Testing whether energies add for a cosh-type well on the line

A particle on the line has H = −d²/dx² + V with V = (1/4) cosh²x − 4 sech⁴x − 60 sech⁶x (ħ²/2m = 1). E₀ is its lowest energy. The ground state has no node, so work among even states. Put y = sech²x ∈ (0, 1], so that y′ = −2y tanh x, tanh²x = 1 − y and V = 1/(4y) − 4y² − 60y³. Let e₁ and e₂ be the corresponding energies with V replaced by V₁ = 1/(4y) and by V₂ = −4y² − 60y³. Prove or refute the claim E₀ ≥ e₁ + e₂.

Bounds are rounded outwards (lower ones down, upper ones up). Percentages and bounds on e₁ + e₂ come from the rounded numbers as printed.

Adding the two Hamiltonians counts the kinetic energy twice, so the claim is not automatic. For real W(x), integrating ‖ψ′ + Wψ‖² by parts gives H = A†A + U, with A = d/dx + W and U = V + W′ − W². As A†A ≥ 0, H ≥ inf U, and a number lies under U if the difference can be written with no negative term.

For V₁. With W = (a + by) tanh x, U = 1/(4y) − a² + (a² − 2ab + a − 2b)y + (2ab − b² + 3b)y² + b²y³, and inf U is largest near a = 0.963 and b = −0.441. For W = (1 − y/2) tanh x,
  W′ = 2y − 3y²/2 and W² = 1 − 2y + 5y²/4 − y³/4
  U = 1/(4y) − 1 + 4y − 11y²/4 + y³/4
  y(U − 3/4) = 1/4 − 7y/4 + 4y² − 11y³/4 + y⁴/4 = (1 − y)[(9/4)(y − 1/3)² + (1/4)y²(1 − y)] ≥ 0
so e₁ ≥ 3/4 = 0.75.

For V₂. With W = (a + by) tanh x, U = −a² + (a² − 2ab + a − 2b)y + (2ab − b² + 3b − 4)y² + (b² − 60)y³, and inf U is largest near a = 6.06 and b = 6.42. For W = (6 + 13y/2) tanh x,
  W′ = 39y²/2 − 7y and W² = 36 + 42y − 143y²/4 − 169y³/4
  U = −36 − 49y + 205y²/4 − 71y³/4
  U + 2577/50 = 777/50 − 49y + 205y²/4 − 71y³/4 = (y − 7/8)²(323/16 − 71y/4) + (2149/25600 − 21y/256) ≥ 0
so e₂ ≥ −2577/50 = −51.54.

For V. The state ψ = (sech x)^a has ⟨yⁿ⁺¹⟩/⟨yⁿ⟩ = 2(a + n)/(2a + 2n + 1), and kinetic energy a²/(2a + 1). So ⟨H⟩ = a²/(2a + 1) + (2a − 1)/(8(a − 1)) − 16a(a + 1)/((2a + 1)(2a + 3)) − 480a(a + 1)(a + 2)/((2a + 1)(2a + 3)(2a + 5)), which has a minimum near a = 11.8, and a = 11 gives E₀ ≤ 121/23 + 21/80 − 2112/575 − 18304/345 < −51.20.

So E₀ ≤ −51.20 < −50.79 ≤ e₁ + e₂, and the claim is false. Numerically (uncertified) e₁ ≈ 0.941, e₂ ≈ −51.504 and E₀ ≈ −51.242, so the sum is off by 5.4% of the zero-point energy (12.5).